7 to 104 fermions held together by a Yukawa potential

N identical fermions move in the three-dimensional continuum at zero total momentum, with H = Σpᵢ²/2m + Σv(rᵢⱼ) over all pairs and v(r) = −exp(−0.05r)/r. Units are ħ = m = 1. They have three spin states. Bound the bottom E of the spectrum when these hold 3 + 2 + 2, 3 + 3 + 3, 9 + 9 + 8 or 35 + 35 + 34 particles.

Bounds are rounded outwards (lower ones down, upper ones up), with each boson energy in the summary rounded up. Gaps come from the printed numbers.

Pairs. At zero total momentum H is the sum over pairs of ap² + v with a = 2/N (Hall–Post), so an even pair is above that operator's lowest even level, and an odd pair above its lowest odd one (0 if there is none). Even pairs outnumber odd ones by at most Σ(column − row) over the Young diagram whose columns are the spin populations.
Stars. H is also half the sum, over each choice of a central particle, of the others moving independently around it in ap² + v with a = 1/(N − 1) (Lévy-Leblond). They must fill its levels by Pauli's rule. Let Fₙ be the sum of the lowest n states; labels such as 1p count the levels within a partial wave. A spin state with n particles then contributes [(N − n)Fₙ + nFₙ₋₁]/2.
Upper bounds come from determinants of oscillator orbitals, the lowest being exp(−r²/2s), filled in the order x, y, z, xx, xy, xz, yy, …. With Q quanta, their internal kinetic energy is (Q + (3/2)(N − 1))/2s, and their potential energy is a sum of Talmi integrals Iₖ, the means of v in the densities r²ᵏ exp(−r²/2s). As v is concave in r², any tangent α + λr² lies above it, and that solvable problem bounds E from the same side (envelope theory).

N = 3 + 2 + 2. At a = 2/7 the even and odd levels are at least −0.8261 and −0.1722. The diagram gives 1, so at least 10 of the 21 pairs are odd, and E ≥ 11 × (−0.8261) + 10 × (−0.1722) ≥ −10.81. At a = 1/6 the lowest states are at or above −1.4507 (1s), −0.3275 (2s) and −0.3271 (1p ×3), so E ≥ 2 F₃ + 6.5 F₂ + 2 F₁ = 2 × (−2.1053) + 6.5 × (−1.7782) + 2 × (−1.4507) ≥ −18.68. The determinant has Q = 4 and ⟨H⟩ = 6.5/s + (39/4)I₀ + (17/2)I₁ + (11/4)I₂. At s = 0.937, I₀, I₁, … ≈ −0.7761, −0.5020, −0.3926, so ⟨H⟩ ≈ 6.94 − 12.91 and E ≤ −5.97. The tangent at r = 2.7 has α ≈ −0.5072 and λ ≈ 0.02519, so E ≤ 21α + 13√(14λ) ≤ −2.93.

N = 3 + 3 + 3. At a = 2/9 the even and odd levels are at least −1.076 and −0.234. The diagram gives 0, so at least 18 of the 36 pairs are odd, and E ≥ 18 × (−1.076) + 18 × (−0.234) ≥ −23.58. At a = 1/8 the lowest states are at or above −1.951 (1s) and −0.452 (2s, 1p ×3), so E ≥ 9 F₃ + 4.5 F₂ = 9 × (−2.855) + 4.5 × (−2.403) ≥ −36.51. The determinant has Q = 6 and ⟨H⟩ = 9/s + 15I₀ + 15I₁ + 6I₂. At s = 0.643, I₀, I₁, … ≈ −0.9466, −0.6154, −0.4831, so ⟨H⟩ ≈ 14.00 − 26.33 and E ≤ −12.33. The tangent at r = 2.26 has α ≈ −0.6151 and λ ≈ 0.04306, so E ≤ 36α + 18√(18λ) ≤ −6.29.

N = 9 + 9 + 8. At a = 1/13 the even and odd levels are at least −3.201 and −0.764. The diagram gives −75, so at least 200 of the 325 pairs are odd, and E ≥ 125 × (−3.201) + 200 × (−0.764) ≥ −553. At a = 1/25 the lowest states are at or above −6.201 (1s), −1.514 (2s), −1.513 (1p ×3) and −0.646 (3s, 2p ×3), so E ≥ 17 F₉ + 18 F₈ + 4 F₇ = 17 × (−14.838) + 18 × (−14.192) + 4 × (−13.546) ≥ −562. The determinant has Q = 37 and ⟨H⟩ = 37.25/s + (145/2)I₀ + (297/2)I₁ + 8I₂ + (135/2)I₃ + (57/2)I₄. At s = 0.183, I₀, I₁, … ≈ −1.816, −1.195, −0.9461, −0.8042, −0.7096, so ⟨H⟩ ≈ 204 − 391 and E ≤ −187. The tangent at r = 1.37 has α ≈ −1.046 and λ ≈ 0.1940, so E ≤ 325α + 74.5√(52λ) ≤ −103.

N = 35 + 35 + 34. At a = 1/52 the even and odd levels are at least −12.96 and −3.21. The diagram gives −1648, so at least 3502 of the 5356 pairs are odd, and E ≥ 1854 × (−12.96) + 3502 × (−3.21) ≥ −35270. At a = 1/103 the lowest states are at or above −25.71 (1s), −6.39 (2s, 1p ×3), −2.82 (3s, 2p ×3, 1d ×5), −1.56 (4s, 3p ×3, 2d ×5, 1f ×7) and −0.99 (5s, 4p ×3, 3d ×5), so E ≥ 69 F₃₅ + 70 F₃₄ + 17 F₃₃ = 69 × (−106.56) + 70 × (−105.57) + 17 × (−104.58) ≥ −16521. The determinant has Q = 311 and ⟨H⟩ = 232.75/s + ⟨V⟩. At s = 0.0397, ⟨H⟩ ≈ 5863 − 11465 and E ≤ −5602. The tangent at r = 0.787 has α ≈ −1.8565 and λ ≈ 1.0250, so E ≤ 5356α + 465.5√(208λ) ≤ −3146.

Summary. The first bound puts every pair in the even level. The gap is between the best lower bound and the upper one, relative to the size of the lower bound.
N | no Pauli rule | parity | stars | upper bound | gap
3 + 2 + 2 | −17.35 | −10.81 | −18.68 | −5.97 | 45% (parity)
3 + 3 + 3 | −38.74 | −23.58 | −36.51 | −12.33 | 48% (parity)
9 + 9 + 8 | −1041 | −553 | −562 | −187 | 66% (parity)
35 + 35 + 34 | −69414 | −35270 | −16521 | −5602 | 66% (stars)
Subtracting the energy of a Gaussian state of as many bosons proves that antisymmetry costs at least −10.81 + 14.56 = 3.75 for N = 7, −23.58 + 32.60 = 9.02 for N = 9, −553 + 880 = 327 for N = 26 and −16521 + 58834 = 42313 for N = 104.